A particle in a polyiamond of 44 triangles

·· ·· ·· ▲A ·· ▲B ·· ·· ·· ··
·· ·· ▲C ▼D ▲E ▼F ▲G ·· ▲H ▼I
·· ·· ▼J ▲K ▼L ▲M ▼N ▲O ▼P ▲Q
·· ▼R ▲S ▼T ▲U ▼V ▲W ▼X ▲Y ▼Z
▼a ▲b ▼c ▲d ▼e ▲f ▼g ▲h ▼i ▲j
·· ·· ▲k ▼l ▲m ▼n ▲o ▼p ▲q ▼r

These equilateral triangles of side 1 are joined along their common edges. Bound the lowest eigenvalue λ₁ of the continuum −∇² with hard walls. Then enclose the next levels.

Bounds are rounded outwards (lower ones down, upper ones up), and the tabulated levels μ are rounded down. Gaps and ratios come from the printed bounds.

The area is 11√3, so Faber–Krahn gives λ₁ ≥ 0.9535. Along the three lattice directions, chord lengths ℓ are at most (6, 5, 5) in V, W and g; (5, 5, 5) in T, U, X, e and f; (6, 5, 4) in L, M and h. Each chord costs at least π²/ℓ², |∇ψ|² is 2/3 of the three squared derivatives' sum, and no triangle, listed or not, has a smaller Σ1/ℓ² than the first, so λ₁ ≥ (2π²/3)(1/36 + 1/25 + 1/25) ≥ 0.7091.

Crouzeix–Raviart functions are linear on each triangle and match only at edge midpoints. Their lowest level μ obeys μu = 16u − 4s, where s sums u over the other edges of an edge's two triangles. By Collatz–Wielandt, the largest s/u for any positive u on the 54 inner edges bounds μ from below:

edge | u | s | s/u ≤
AD | 12 | 15 + 28 = 43 | 3.584
BF | 14 | 30 + 22 = 52 | 3.715
CD | 15 | 12 + 14 + 28 = 54 | 3.600
CJ | 14 | 15 + 34 = 49 | 3.500
DE | 28 | 12 + 15 + 30 + 48 = 105 | 3.750
EF | 30 | 14 + 28 + 48 + 22 = 112 | 3.734
EL | 48 | 28 + 30 + 55 + 66 = 179 | 3.730
FG | 22 | 14 + 30 + 38 = 82 | 3.728
GN | 38 | 22 + 64 + 55 = 141 | 3.711
HI | 5 | 18 | 3.600
HP | 18 | 5 + 42 + 20 = 67 | 3.723
JK | 34 | 14 + 55 + 57 = 126 | 3.706
KL | 55 | 48 + 34 + 57 + 66 = 205 | 3.728
KT | 57 | 34 + 55 + 51 + 72 = 212 | 3.720
LM | 66 | 48 + 55 + 64 + 80 = 247 | 3.743
MN | 64 | 38 + 66 + 80 + 55 = 239 | 3.735
MV | 80 | 66 + 64 + 84 + 85 = 299 | 3.738
NO | 55 | 38 + 64 + 42 + 61 = 205 | 3.728
OP | 42 | 18 + 55 + 61 + 20 = 154 | 3.667
OX | 61 | 55 + 42 + 75 + 56 = 228 | 3.738
PQ | 20 | 18 + 42 + 14 = 74 | 3.700
QZ | 14 | 20 + 31 = 51 | 3.643
RS | 24 | 51 + 38 = 89 | 3.709
ST | 51 | 57 + 24 + 38 + 72 = 191 | 3.746
Sc | 38 | 24 + 51 + 24 + 43 = 142 | 3.737
TU | 72 | 57 + 51 + 84 + 77 = 269 | 3.737
UV | 84 | 80 + 72 + 77 + 85 = 314 | 3.739
Ue | 77 | 72 + 84 + 61 + 70 = 287 | 3.728
VW | 85 | 80 + 84 + 75 + 79 = 318 | 3.742
WX | 75 | 61 + 85 + 79 + 56 = 281 | 3.747
Wg | 79 | 85 + 75 + 71 + 64 = 295 | 3.735
XY | 56 | 61 + 75 + 31 + 43 = 210 | 3.750
YZ | 31 | 14 + 56 + 43 = 113 | 3.646
Yi | 43 | 56 + 31 + 47 + 27 = 161 | 3.745
ab | 7 | 24 | 3.429
bc | 24 | 38 + 7 + 43 = 88 | 3.667
cd | 43 | 38 + 24 + 61 + 38 = 161 | 3.745
de | 61 | 77 + 43 + 38 + 70 = 228 | 3.738
dl | 38 | 43 + 61 + 16 + 22 = 142 | 3.737
ef | 70 | 77 + 61 + 71 + 53 = 262 | 3.743
fg | 71 | 79 + 70 + 53 + 64 = 266 | 3.747
fn | 53 | 70 + 71 + 28 + 28 = 197 | 3.717
gh | 64 | 79 + 71 + 47 + 42 = 239 | 3.735
hi | 47 | 43 + 64 + 42 + 27 = 176 | 3.745
hp | 42 | 64 + 47 + 24 + 20 = 155 | 3.691
ij | 27 | 43 + 47 + 10 = 100 | 3.704
jr | 10 | 27 + 8 = 35 | 3.500
kl | 16 | 38 + 22 = 60 | 3.750
lm | 22 | 38 + 16 + 28 = 82 | 3.728
mn | 28 | 53 + 22 + 28 = 103 | 3.679
no | 28 | 53 + 28 + 24 = 105 | 3.750
op | 24 | 42 + 28 + 20 = 90 | 3.750
pq | 20 | 42 + 24 + 8 = 74 | 3.700
qr | 8 | 10 + 20 = 30 | 3.750

So μ ≥ 16 − 4×15/4 = 1, from DE, XY, kl, no, op and qr. Liu's bound 1/λ₁ ≤ 1/μ + (0.1893h)² allows for what such functions miss on triangles of side h. With h = 1 it gives λ₁ ≥ 0.9654. From above, take a continuous piecewise linear ψ with these values on the lattice with h = 1/2, where dots lie on the wall:

                 ·       ·
               ·   ·   ·   ·
             ·   1   ·   2   ·       ·   ·   ·
           ·   2   4   5   4   ·   ·   0   ·
         ·   2   6   8   9   6   ·   2   ·
           ·   5  10  13  12   9   6   3   ·
     ·   ·   ·   9  14  16  15  12   7   3   ·
       ·   2   7  13  17  18  16  11   5   ·
 ·   ·   ·   5  11  15  18  17  14   8   ·
   ·   0   2   6  11  15  16  14  10   5   ·
     ·   ·   ·   6  10  11  11   9   6   2   ·
           ·   2   4   6   6   6   4   2   ·
         ·   ·   ·   ·   ·   ·   ·   ·   ·

With Σψ² = 5906 and Σψψ′ = 16299 over neighbouring pairs, λ₁ ≤ 32(17718 − 16299)/(17718 + 16299) ≤ 1.335. On finer meshes, the same two methods give:

h | edges | μ | lower | upper | gap/upper | time
1/2 | 240 | 1.169 | 1.156 | 1.323 | 13% | 10 ms
1/4 | 1008 | 1.2085 | 1.205 | 1.269 | 5.0% | 20 ms
1/8 | 4128 | 1.224 | 1.223 | 1.249 | 2.1% | 60 ms
1/16 | 16704 | 1.2313 | 1.231 | 1.242 | 0.89% | 1.1 s (also bounding λ₂ to λ₉)

The finest mesh also proves λ₂ ≥ ρ = 2.83. For a normalized trial state u of energy Λ < ρ and a field σ with div σ = −Λu, let η² = ∫|σ − ∇u|². Lehmann–Goerisch gives 1/λ₁ ≤ 1/Λ + ρη²/(Λ²(ρ − Λ)).

degree | triangles | η² | lower | upper Λ | gap/upper | time
2 | 176 | 0.019 | 1.216 | 1.250 | 2.7% | 10 ms
4 | 176 | 0.0050 | 1.2304 | 1.23931 | 0.72% | 20 ms
2 | 332, graded | 0.0025 | 1.2339 | 1.2384 | 0.36% | 20 ms
4 | 488, graded | 2.34×10⁻⁵ | 1.236175 | 1.2362172 | 0.0034% | 60 ms

With λ₇ ≥ 7.29 and six trial states of degree 4, the matrix form of the same bound gives:

level | Liu, h = 1/16 | lower | upper | upper over λ₁'s
2 | 2.838 | 2.84669 | 2.84682 | 2.30
3 | 3.173 | 3.18970 | 3.18998 | 2.58
4 | 4.633 | 4.64867 | 4.64899 | 3.76
5 | 5.841 | 5.8666 | 5.8677 | 4.75
6 | 5.981 | 6.0086 | 6.0100 | 4.86